Quantum free energy of a triangle of quartic wells at T = 1

With ħ and Boltzmann's constant 1, H = (p_x² + p_y² + p_z²)/2 + V on the whole of space, and V = −(1/2)x² + (1/2)xy + (1/2)xz − (1/2)y² + (1/2)yz − (1/2)z² + (1/2)x⁴ + (1/2)y⁴ + (1/2)z⁴. Bound F = −T ln Z, where Z = tr e^(−H/T).

Bounds are rounded outwards (lower ones down, upper ones up), and the gaps between them come from the printed numbers, unless stated otherwise.

Take a Gaussian state centred at 0 with covariances [6/11, −1/11, −1/11; −1/11, 6/11, −1/11; −1/11, −1/11, 6/11] in position and [5/4, 0, 0; 0, 5/4, 0; 0, 0, 5/4] in momentum. By Wick, ⟨x⁴⟩ = 108/121, ⟨y⁴⟩ = 108/121, ⟨z⁴⟩ = 108/121, ⟨x²⟩ = 6/11, ⟨xy⟩ = −1/11, ⟨xz⟩ = −1/11, ⟨y²⟩ = 6/11, ⟨yz⟩ = −1/11 and ⟨z²⟩ = 6/11, so ⟨H⟩ = 15/8 + 54/121 + 54/121 + 54/121 − 3/11 − 1/22 − 1/22 − 3/11 − 1/22 − 3/11 = 2187/968. The covariances' product has eigenvalues (n + ½)² = 5/11, 35/44, 35/44, and those Bose occupations give the entropy S = Σ[(n + 1)ln(n + 1) − n ln n] ≈ 2.14768. Any state has ⟨H⟩ − TS ≥ F (Gibbs–Bogoliubov), so F ≤ 0.1117.

Oscillator states |n,m,l⟩ of frequencies 3/2, 3/2 and 3/2 have ⟨H⟩ = (1/3)n² + (1/3)m² + (1/3)l² + (3/4)n + (3/4)m + (3/4)l + 9/8, whose lowest values are 1.125, 2.208, 2.208, 2.208, 3.292, 3.292, 3.292. By Peierls's inequality their Boltzmann factors sum to at most Z, so all those with n, m, l ≤ 9 together give F ≤ 0.1097.

From below, V = (2/3)x² + (1/2)xy + (1/2)xz + (2/3)y² + (1/2)yz + (2/3)z² − 49/24 + P with P = (1/2)(x² − 7/6)² + (1/2)(y² − 7/6)² + (1/2)(z² − 7/6)² ≥ 0. Dropping P lowers every level, and leaves a harmonic well with floor −49/24, Hessian [4/3, 1/2, 1/2; 1/2, 4/3, 1/2; 1/2, 1/2, 4/3] and ω² = 5/6, 5/6, 7/3. The floor plus Σ T ln(2 sinh(ω/2T)), about −2.04167 − 0.05668 − 0.05668 + 0.51905, gives F ≥ −1.6360.

Another split, picked for its gap in a larger basis, is V = (13/6)x² + (1/2)xy + (1/2)xz + (13/6)y² + (1/2)yz + (13/6)z² − 32/3 + P with P = (1/2)(x² − 8/3)² + (1/2)(y² − 8/3)² + (1/2)(z² − 8/3)². Now keep P, and let Π project on the harmonic well's states of few quanta. The levels of ΠHΠ bound F from above. Replacing P by the smaller PΠ(ΠPΠ)⁻¹ΠP (Bazley–Fox) bounds it from below, and changes only finitely many harmonic levels, so the rest sum exactly. Gaps are relative to the estimated mean energy above V's minimum, Δ ≈ 2.88.
quanta | states | F ≥ | F ≤ | gap/Δ | time
1 | 4 | −5.493 | 0.750 | 217% | 0.01 s
2 | 10 | −3.986 | 0.310 | 149% | 0.02 s
3 | 20 | −2.465 | 0.065 | 88% | 0.02 s
4 | 35 | −1.166 | −0.053 | 39% | 0.04 s
6 | 84 | −0.219 | −0.129 | 3.1% | 0.1 s
8 | 165 | −0.1520 | −0.1437 | 0.29% | 0.3 s
11 | 364 | −0.14714 | −0.14673 | 0.014% | 2 s
14 | 680 | −0.146969 | −0.146943 | 0.00090% | 5 s
With 84 states the first levels lie in [0.925, 0.928], [1.79, 1.82], [1.79, 1.82], [2.40, 2.43], [2.81, 2.84], [2.81, 2.84], [3.12, 3.16]. With the first split, 84 states would leave an unrounded gap of 7.9% of Δ. That split's harmonic bound beats the first row's lower bound.

These are the bounds on F over a range of temperatures, with each simple method's parameters chosen anew.
T | harmonic: F ≥ | 680 states | Gaussian: F ≤ | Peierls: F ≤
2 | −5.433 | [−3.203, −3.199] | −2.735 | −2.842
1 | −1.636 | [−0.147, −0.146] | 0.112 | 0.110
1/2 | −0.395 | [0.734, 0.735] | 0.875 | 0.921
1/4 | −0.058 | [0.911, 0.912] | 1.004 | 1.051